Three-index conditions on a few orbitals: singlet SbCl, (12e, 8o)

The bond length is set to 2.36 Å. H is the Coulomb Hamiltonian of 12 electrons in the 8 natural orbitals of a ¹A₁ CASSCF/def2-SVP (core potential on Sb) solution, with 14 inner orbitals (7 a₁, 1 a₂, 3 b₁, 3 b₂) kept full. This finite model is defined by its integrals in double precision, and its lower bounds say nothing about the continuum.

Orbitals (C2v labels; main atomic weights):
1 (a₁): Cl 3sσ
2 (a₁): Sb 5sσ
3 (b₁), 4 (b₂): Cl 3pπ
5 (a₁): σ; Cl 3p 69%, Sb 5p 26%
6 (b₂), 7 (b₁): Sb 5pπ
8 (a₁): σ*; Sb 5p 61%, Cl 3p 23%

The determinant Φ with occupations |22222200⟩ lies at −698.5859 hartree. E is H's lowest singlet eigenvalue, in millihartree (mEh) from there, and −E will be called the correlation energy. On which orbitals must T1 and T2′ be imposed to mend the DQG lower bound?

Energy bounds are rounded outwards (lower ones down, upper ones up). The gaps and percentages that follow come from the printed numbers.

⟨H⟩ is linear in the one- and two-electron density matrices (the moments), so its minimum under conditions that every state obeys is a lower bound, here certified in interval arithmetic. The minimizing moments are called the optimum. With annihilators a, occupations n = a†a and their total N, ⟨B†B⟩ ≥ 0 for any linear combination B of monomials aa (D), a†a† (Q) or a†a (G). For aaa (T1) or a†aa (T2), the three-electron terms cancel in ⟨B†B + BB†⟩ ≥ 0. T2′ is ⟨B†B + CC†⟩ ≥ 0, where C is of type a†aa and B adds single annihilators to it. The moments are spin-invariant, and obey the sum rules ⟨X(N − 12)⟩ = ⟨XS_z⟩ = 0 for X = 1 or a†a.

Full CI (104 ¹A₁ functions) gives a state Ψ with the leading weights |22222200⟩ 0.488, |22222020⟩ 0.488, |22220202⟩ 0.0048, |22220022⟩ 0.0048, |22121211⟩ 0.0048, |22211121⟩ 0.0048 and occupations 2.000, 1.997, 1.993, 1.993, 1.970, 1.007, 1.007, 0.035. With such a weight, Φ may lie well above the Hartree–Fock determinant, which would make relative gaps look smaller. Another singlet has practically the same energy, so an optimum may resemble a mixture of states more than Ψ. Ψ proves E ≤ −40.0270 and is numerically exact, so a lower bound's gap to that is its own slack. DQG gives E ≥ −41.130 in 0.2 s, a gap of 1.103 mEh, or 2.8% of the correlation energy.

Restricted to k orbitals, T1 and T2′ are matrices with one row for each operator, or k(2k² − k + 1) spin-adapted rows. The DQG optimum, with (uncertified) occupations 1.999, 1.995, 1.991, 1.991, 1.968, 1.010, 1.010, 0.035, violates them by over 10⁻⁵ on 7 of the 28 pairs, 26 of the 56 triples and 45 of the 70 quadruples of orbitals. An eigenvalue is the least value of a condition's mean square over B with coefficients of norm 1. Each line below adds the conditions on one of the most violated sets to DQG, or on all sets of a size at once, as separate matrices.
orbitals | rows | lowest eigenvalue | E ≥ | DQG gap closed
{5,8} | 14 | −0.00094 | −40.991 | 13%
{2,7} | 14 | −0.00004 | −41.130 | 0%
{2,5,8} | 48 | −0.0019 | −40.886 | 22%
{3,5,8} | 48 | −0.0010 | −40.976 | 14%
{4,5,8} | 48 | −0.0010 | −40.976 | 14%
{2,3,5,8} | 116 | −0.0021 | −40.845 | 26%
{2,4,5,8} | 116 | −0.0021 | −40.845 | 26%
{1,2,5,8} | 116 | −0.0020 | −40.860 | 24%
{2,5,6,8} | 116 | −0.0019 | −40.886 | 22%
all pairs | 392 | – | −40.983 | 13%
all triples | 2688 | – | −40.826 | 28%
all quadruples | 8120 | – | −40.702 | 39%

Now grow the best of those quadruples, 2 [Sb 5sσ], 3 [Cl 3pπ], 5 [σ] and 8 [σ*], by adding each time the orbital that exposes the lowest eigenvalue. The DQG optimum violates T1 on the set. Take B₁ = a₈↑a₂↓a₂↑ and B₂ = a₈↑a₅↓a₅↑ (braces are anticommutators).
rounded mean of | Ψ | DQG
{B₁†, B₁} = n₂↑n₂↓n₈↑ + (1−n₂↑)(1−n₂↓)(1−n₈↑) = 1 − n₂↑ − n₂↓ − n₈↑ + n₂↑n₂↓ + n₂↑n₈↑ + n₂↓n₈↑ | 0.0158 | 0.0150
{B₂†, B₂} = n₅↑n₅↓n₈↑ + (1−n₅↑)(1−n₅↓)(1−n₈↑) | 0.0021 | 0.0006
{B₁†, B₂} = [n₈↑ + (1−n₈↑)]a†₂↑a†₂↓a₅↓a₅↑ = a†₂↑a†₂↓a₅↓a₅↑ | 0.0037 | 0.0046
In the last column the cross term's size exceeds the Cauchy–Schwarz limit √(0.0150×0.0006) = 0.0030. For B = B₁ − 3B₂, ⟨B†B + BB†⟩ = 0.0150 + 9×0.0006 − 6×0.0046 = −0.0072, against 0.0125 in Ψ.
The DQG optimum violates T2′ on the set. For B = a†₈↓a₈↑a₅↑, {B†, B} = n₅↑n₈↑(1−n₈↓) + (1−n₅↑)(1−n₈↑)n₈↓ = n₈↓ + n₅↑n₈↑ − n₅↑n₈↓ − n₈↑n₈↓ has the mean 0.0001 in Ψ, but −0.0009 in that optimum. With 116 rows on {2,3,5,8} (0.3 s), E ≥ −40.845: 26% of the DQG gap is closed.

Adding orbital 1, 4, 6 or 7 would expose an eigenvalue of −0.00021, −0.0018, −0.00016 or −0.00064, so 4 [Cl 3pπ] is next. The previous optimum violates T1 on the enlarged set. Take B₁ = a₅↑a₂↓a₂↑, B₂ = a₅↑a₃↓a₃↑, B₃ = a₅↑a₄↓a₄↑ and B₄ = a₈↓a₈↑a₅↑.
rounded mean of | Ψ | optimum
{B₁†, B₁} = n₂↑n₂↓n₅↑ + (1−n₂↑)(1−n₂↓)(1−n₅↑) = 1 − n₂↑ − n₂↓ − n₅↑ + n₂↑n₂↓ + n₂↑n₅↑ + n₂↓n₅↑ | 0.98315 | 0.98227
{B₂†, B₂} = n₃↑n₃↓n₅↑ + (1−n₃↑)(1−n₃↓)(1−n₅↑) | 0.98149 | 0.98026
{B₃†, B₃} = n₄↑n₄↓n₅↑ + (1−n₄↑)(1−n₄↓)(1−n₅↑) | 0.98149 | 0.97894
{B₄†, B₄} = n₅↑n₈↑n₈↓ + (1−n₅↑)(1−n₈↑)(1−n₈↓) | 0.00210 | 0.00239
{B₁†, B₂} = [n₅↑ + (1−n₅↑)]a†₂↑a†₂↓a₃↓a₃↑ = a†₂↑a†₂↓a₃↓a₃↑ | 0.00047 | 0.00077
{B₁†, B₃} = [n₅↑ + (1−n₅↑)]a†₂↑a†₂↓a₄↓a₄↑ = a†₂↑a†₂↓a₄↓a₄↑ | 0.00047 | 0.00082
{B₁†, B₄} = [n₅↑ + (1−n₅↑)]a†₂↑a†₂↓a₈↓a₈↑ = a†₂↑a†₂↓a₈↓a₈↑ | −0.03841 | −0.04417
{B₂†, B₃} = [n₅↑ + (1−n₅↑)]a†₃↑a†₃↓a₄↓a₄↑ = a†₃↑a†₃↓a₄↓a₄↑ | −0.00070 | 0.00004
{B₂†, B₄} = [n₅↑ + (1−n₅↑)]a†₃↑a†₃↓a₈↓a₈↑ = a†₃↑a†₃↓a₈↓a₈↑ | −0.01200 | −0.01591
{B₃†, B₄} = [n₅↑ + (1−n₅↑)]a†₄↑a†₄↓a₈↓a₈↑ = a†₄↑a†₄↓a₈↓a₈↑ | −0.01200 | −0.01902
For B = 2B₁ + B₂ + B₃ + 42B₄, the last column gives ⟨B†B + BB†⟩ = 4×0.98227 + 0.98026 + 0.97894 + 1764×0.00239 + 4×0.00077 + 4×0.00082 − 168×0.04417 + 2×0.00004 − 84×0.01591 − 84×0.01902 = −0.24400, against 1.13346 in Ψ.
The previous optimum violates T2′ on the enlarged set. For B = a†₂↓a₄↑a₂↑, {B†, B} = n₂↑(1−n₂↓)n₄↑ + (1−n₂↑)n₂↓(1−n₄↑) = n₂↓ − n₂↑n₂↓ + n₂↑n₄↑ − n₂↓n₄↑ has the rounded mean 0.0000 in Ψ, but −0.0002 in that optimum. With 230 rows on {2,3,4,5,8} (0.4 s), E ≥ −40.660: 43% of the DQG gap is closed.

Adding orbital 1, 6 or 7 would expose an eigenvalue of −0.00027, −0.00038 or −0.00038, so 6 [Sb 5pπ] is next. The previous optimum violates T2′ on the enlarged set. Take B₁ = a†₈↓a₅↑a₄↑, B₂ = a†₈↓a₈↑a₆↑ and B₃ = a†₄↓a₈↑a₅↑.
rounded mean of | Ψ | optimum
{B₁†, B₁} = n₄↑n₅↑(1−n₈↓) + (1−n₄↑)(1−n₅↑)n₈↓ = n₈↓ + n₄↑n₅↑ − n₄↑n₈↓ − n₅↑n₈↓ | 0.97714 | 0.97645
{B₂†, B₂} = n₆↑n₈↑(1−n₈↓) + (1−n₆↑)(1−n₈↑)n₈↓ | 0.00474 | 0.00468
{B₃†, B₃} = (1−n₄↓)n₅↑n₈↑ + n₄↓(1−n₅↑)(1−n₈↑) | 0.00019 | 0.00026
{B₁†, B₂} = [(1−n₈↓) + n₈↓]a†₄↑a†₅↑a₈↑a₆↑ = a†₄↑a†₅↑a₈↑a₆↑ | 0.02264 | 0.02239
{B₁†, B₃} = [n₅↑ + (1−n₅↑)]a†₄↑a†₄↓a₈↓a₈↑ = a†₄↑a†₄↓a₈↓a₈↑ | −0.01200 | −0.01544
{B₂†, B₃} = [n₈↑ + (1−n₈↑)]a†₄↓a†₆↑a₈↓a₅↑ = a†₄↓a†₆↑a₈↓a₅↑ | −0.00028 | −0.00114
For B = B₁ + 10B₂ + 54B₃, the last column gives ⟨B†B + BB†⟩ = 0.97645 + 100×0.00468 + 2916×0.00026 + 20×0.02239 − 108×0.01544 − 1080×0.00114 = −0.24831, against 0.85958 in Ψ. With 402 rows on {2,3,4,5,6,8} (0.5 s), E ≥ −40.617: 47% of the DQG gap is closed.

Adding orbital 1 or 7 would expose an eigenvalue of −0.00026 or −0.0018, so 7 [Sb 5pπ] is next. The previous optimum violates T2′ on the enlarged set. Take B₁ = a†₈↓a₅↑a₃↑, B₂ = a†₇↓a₈↑a₅↑ and B₃ = a†₃↓a₈↑a₅↑.
rounded mean of | Ψ | optimum
{B₁†, B₁} = n₃↑n₅↑(1−n₈↓) + (1−n₃↑)(1−n₅↑)n₈↓ = n₈↓ + n₃↑n₅↑ − n₃↑n₈↓ − n₅↑n₈↓ | 0.97714 | 0.97642
{B₂†, B₂} = n₅↑(1−n₇↓)n₈↑ + (1−n₅↑)n₇↓(1−n₈↑) | 0.00105 | 0.00123
{B₃†, B₃} = (1−n₃↓)n₅↑n₈↑ + n₃↓(1−n₅↑)(1−n₈↑) | 0.00019 | 0.00030
{B₁†, B₂} = [n₅↑ + (1−n₅↑)]a†₃↑a†₇↓a₈↓a₈↑ = a†₃↑a†₇↓a₈↓a₈↑ | 0.00126 | 0.00370
{B₁†, B₃} = [n₅↑ + (1−n₅↑)]a†₃↑a†₃↓a₈↓a₈↑ = a†₃↑a†₃↓a₈↓a₈↑ | −0.01200 | −0.01644
{B₂†, B₃} = −[n₅↑n₈↑ − (1−n₅↑)(1−n₈↑)]a†₃↓a₇↓ = (1 − n₅↑ − n₈↑)a†₃↓a₇↓ | 0.00005 | 0.00051
For B = B₁ − 14B₂ + 36B₃, the last column gives ⟨B†B + BB†⟩ = 0.97642 + 196×0.00123 + 1296×0.00030 − 28×0.00370 − 72×0.01644 − 1008×0.00051 = −0.19506, against 0.47950 in Ψ. With 644 rows on {2,3,4,5,6,7,8} (1.3 s), E ≥ −40.238: 81% of the DQG gap is closed.

Orbital 1 [Cl 3sσ] comes last. With 968 rows on {1,2,3,4,5,6,7,8} (2.5 s), E ≥ −40.0561: 97% of the DQG gap is closed, and 0.0291 mEh (0.073% of the correlation energy) is left.

Leaving one orbital out loses part of the full gain, from DQG to T1 and T2′ on all orbitals:
orbital | occupation in Ψ | E ≥ | share of the full gain lost
1 [Cl 3sσ] | 2.000 | −40.238 | 17%
2 [Sb 5sσ] | 1.997 | −40.756 | 65%
3 [Cl 3pπ] | 1.993 | −40.523 | 43%
4 [Cl 3pπ] | 1.993 | −40.523 | 43%
5 [σ] | 1.970 | −40.703 | 60%
6 [Sb 5pπ] | 1.007 | −40.505 | 42%
7 [Sb 5pπ] | 1.007 | −40.505 | 42%
8 [σ*] | 0.035 | −40.815 | 71%

So 7 of the 8 orbitals, with 67% of the rows, bring 83% of what all 8 gain.